E⊗e Jahn–Teller model with spin–orbit splitting: lowest level of a sector

A doublet (σz = ±1, σ₊ = σ₋† = |↑⟩⟨↓|) couples to the two circular components a and b of an untruncated vibration. In units of a's quantum,
H = a†a + b†b + 0.5σz + 0.4(aσ₊ + a†σ₋) + 0.4(b†σ₊ + bσ₋).
Enclose the lowest energy E among the states that H connects to |0,0,↓⟩ (no quanta in a, none in b).

Bounds, which may include a small safety margin, are rounded outwards (lower ones down, upper ones up). Gaps and misses come from the printed numbers.

aσ₊ annihilates |0,0,↓⟩, and b†σ₊ and a†σ₋ alternately generate |0,0,↓⟩, |0,1,↑⟩, |1,1,↓⟩, |1,2,↑⟩, |2,2,↓⟩, …. In this chain d(n) = ⟨n|H|n⟩ and β(n) = ⟨n−1|H|n⟩², counting sites from 0.
|j,j,↓⟩: d(2j) = j + j − 0.5 = 2j − 0.5, β(2j) = 0.16j.
|j,j+1,↑⟩: d(2j+1) = j + (j+1) + 0.5 = 2j + 1.5, β(2j+1) = 0.16(j+1).
Thus d = −0.5, 1.5, 1.5, 3.5, 3.5, 5.5, 5.5, 7.5, … and β = 0, 0.16, 0.16, 0.32, 0.32, 0.48, 0.48, 0.64, ….

For any weight q > 0, a link can lower the energy by at most qψ(n)² + (β/q)ψ(n−1)², by a completed square. So H ≥ diag R, with R(n) = d(n) − q(n) − β(n+1)/q(n+1) and q(0) = 0. The weights q(2j) = 2j and q(2j+1) = 2(j+1) give
R(2j) = 2j − 0.5 − 2j − 0.08 = −0.58,
R(2j+1) = 2j + 1.5 − 2(j+1) − 0.08 = −0.58.
So R = −0.58, −0.58, −0.58, −0.58, −0.58, … and E ≥ R(0) = −0.58.

Now keep sites 0 to 3 exact. For the tail, q(2j) = 1.6j and q(2j+1) = 1.6(j+1) give
R(2j) = 2j − 0.5 − 1.6j − 0.1 = 0.4j − 0.6,
R(2j+1) = 2j + 1.5 − 1.6(j+1) − 0.1 = 0.4j − 0.2.
Beyond site 3, R(n) ≥ R(4) = 0.2 ≥ x = −0.5801, so there the pivots of H − x, eliminated inwards by p(n) = d(n) − x − β(n+1)/p(n+1), are at least q(n). From q(4) = 3.2, rounding down:
p(3): 4.0801 − 0.32/3.2 → 3.9801
p(2): 2.0801 − 0.32/3.9801 → 1.9997
p(1): 2.0801 − 0.16/1.9997 → 2
p(0): 0.0801 − 0.16/2 → 0.0001
All are positive, so E ≥ −0.5801. The state ψ = (50, −10, 2) has Σψ² = 2604 and Σdψ² = −1250 + 150 + 6 = −1094, and the links subtract 2(500√0.16 + 20√0.16) ≥ 416, so ⟨H⟩ ≤ (−1094 − 416)/2604 ≤ −0.5798.

The coupling lowers the level by S = d(0) − E ≈ 0.0800. Each row is a separate certificate, whose pivots keep more digits than the worked ones.
last site kept | lower (pivots) | upper (chain cut there) | gap/S | time
1 | −0.5808 | −0.5770 | 0.048 | 2 ms
2 | −0.58004 | −0.57988 | 0.0020 | 3 ms
3 | −0.5800007 | −0.5799975 | 4.0e-5 | 3 ms
4 | −0.580000013 | −0.579999951 | 7.8e-7 | 3 ms

The first bound, −0.58, already lies in the last enclosure, so the pivots gained nothing. Uncertified, ⟨a†a⟩ ≈ 0.00157, ⟨b†b⟩ ≈ 0.0400 and ⟨σz⟩ ≈ −0.923.

Second-order perturbation theory about site 0 gives −0.5 − 0.16/2 ≈ −0.58000000, which lies inside the enclosure. Fourth order adds (0.16/2²)(0.16/2 − 0.16/2) ≈ 0, and the sum, −0.58000000, lies inside the enclosure.

With the couplings scaled by λ, new round weights, and the miss and S taken from each row's upper bound:
λ | bound from the least R | E | its miss/S
0.25 | −0.50500 | [−0.50500, −0.50499] | none seen
0.5 | −0.5200 | [−0.5200, −0.5199] | none seen
1.5 | −0.680 | [−0.680, −0.679] | none seen
2 | −0.820 | [−0.820, −0.819] | none seen
3 | −1.220 | [−1.220, −1.219] | none seen